A particle in a dodecomino with two partitions

· A · · ·
· B C D E
· F G H I
J K L · ·

A to L are unit squares. Walls of zero thickness stand between D and H and between G and L. Bound the lowest eigenvalue λ of the continuum −∇² in the lettered region, with ψ = 0 on its walls. How is the kinetic energy shared between the directions?

Bounds, including the ranges in percent, are rounded outwards (lower ones down, upper ones up). Gaps and those ranges come from the printed bounds.

Enlarging the region lowers λ, so the enclosing 5×4 box gives λ ≥ π²(1/25 + 1/16) ≥ 1.011. Rounding it into a disc of the same area 12 also lowers it (Faber–Krahn), so λ ≥ 2.4048²π/12 ≥ 1.514. Along a wall-to-wall chord of length ℓ, the kinetic energy is at least π²/ℓ² per unit probability. Summed over the axis-parallel chords through a point, 1/ℓ² is 1/16 + 1/16 = 1/8 in B and F; 1/16 + 1/9 = 25/144 in K; 1/16 + 1/4 = 5/16 in C, E, G and I; 1/16 + 1 = 17/16 in A, D and H; 1/9 + 1 = 10/9 in J and L. So λ ≥ π²/8 ≥ 1.233.

The inscribed 2×2 rectangle BCFG gives λ ≤ π²/2 ≤ 4.935. A better trial state mixes the normalized ground states of four rectangles, each extended by zero: u₁ on BCFG (2×2, level 4.935), u₂ on ABFK (1×4, level 10.49), u₃ on BCDE (4×1, level 10.49) and u₄ on FGHI (4×1, level 10.49). Where they overlap, (∫uᵢuⱼ, ∫∇uᵢ·∇uⱼ) is (0.509, 1.58) for u₁u₂; (0.360, 1.12) for u₁u₃ and u₁u₄; (0.139, 0.172) for u₂u₃ and u₂u₄. These are rounded to the safe side, and ψ = 10u₁ + 2u₂ + u₃ + u₄ has ∫ψ² ≥ 141.872 and ∫|∇ψ|² ≤ 665.816, so λ ≤ 4.694.

Hersch's method gives each shared edge its own number p, and adds p∫ψ² over that edge to the energy on one side and −p∫ψ² on the other, which changes nothing in total. Each square then separates into intervals with these Robin coefficients at their ends (∞ at walls), and λ is at least the lowest square's level. The table gives each interval's two coefficients and its ground state, with rounded constants and coordinates measured within the square, and adds up the exact levels, each rounded down.

square | x ends: ground state | y ends: ground state | level ≥
A | (∞, ∞): sin(πx) | (−2.5, ∞): sinh(2.46(1−y)) | 9.86 − 6.08 = 3.78
B | (∞, 0): sin(πx/2) | (−0.1, 2.5): sin(1.07(1−y) + 0.41) | 2.46 + 1.15 = 3.61
C | (0, 2.4): cos(1.13x) | (−0.1, ∞): sin(1.50(1−y)) | 1.27 + 2.26 = 3.53
D | (−2.4, 0.6): cosh(2.42(1−x) + 0.25) | (∞, ∞): sin(πy) | −5.88 + 9.86 = 3.98
E | (−0.6, ∞): sin(1.05(1−x)) | (0, ∞): cos(πy/2) | 1.10 + 2.46 = 3.56
F | (∞, 0.2): sin(1.69x) | (0.9, 0.1): cos(0.898y − 0.79) | 2.85 + 0.80 = 3.65
G | (−0.2, 2.4): sin(0.982(1−x) + 0.39) | (∞, 0.1): sin(1.63y) | 0.96 + 2.66 = 3.62
H | (−2.4, 0.6): cosh(2.42(1−x) + 0.25) | (∞, ∞): sin(πy) | −5.88 + 9.86 = 3.98
I | (−0.6, ∞): sin(1.05(1−x)) | (∞, 0): sin(πy/2) | 1.10 + 2.46 = 3.56
J | (∞, −2.5): sinh(2.46x) | (∞, ∞): sin(πy) | −6.08 + 9.86 = 3.78
K | (2.5, 2.5): cos(1.86x − 0.93) | (∞, −0.9): sin(0.542y) | 3.46 + 0.29 = 3.75
L | (−2.5, ∞): sinh(2.46(1−x)) | (∞, ∞): sin(πy) | −6.08 + 9.86 = 3.78

Hence λ ≥ 3.53, set by C. Subdividing tightens this. Each row below uses the optimal p on its grid for the lower bound, and Rayleigh–Ritz with piecewise biquadratic functions for the upper one. Graded parts grow as 1:3:5:… from both ends.

parts per side | numbers p | functions | lower | upper | gap/upper | time
1 | 13 | 26 | 3.63 | 4.23 | 14% | 9 ms
2 equal | 74 | 148 | 3.76 | 4.12 | 8.7% | 20 ms
4 equal | 340 | 680 | 3.88 | 4.08 | 4.9% | 40 ms
8 equal | 1448 | 2896 | 3.959 | 4.058 | 2.4% | 0.1 s
8 graded | 1448 | 2896 | 4.001 | 4.044 | 1.1% | 0.1 s
16 graded | 5968 | 11936 | 4.026 | 4.040 | 0.35% | 0.6 s

The certificate's 3.53 closes 80% of the gap between Faber–Krahn's 1.514 and the upper bound 4.040.

Let T be the ground state's kinetic energy along the x axis. Multiplying that term by t is the same as dividing lengths along the axis by √t, and the new level is at most 4.040 + (t − 1)T.

t | lower | upper | hence
0.25 | 2.0965 | 2.1062 | T ≤ 2.60
0.64 | 3.253 | 3.270 | T ≤ 2.19
0.81 | 3.633 | 3.652 | T ≤ 2.15
1.21 | 4.412 | 4.438 | T ≥ 1.77
1.44 | 4.813 | 4.842 | T ≥ 1.75
4 | 8.122 | 8.188 | T ≥ 1.36

With 4.026 ≤ λ ≤ 4.040, T is 43% to 54% of λ along x (the best trial state has 48.6%).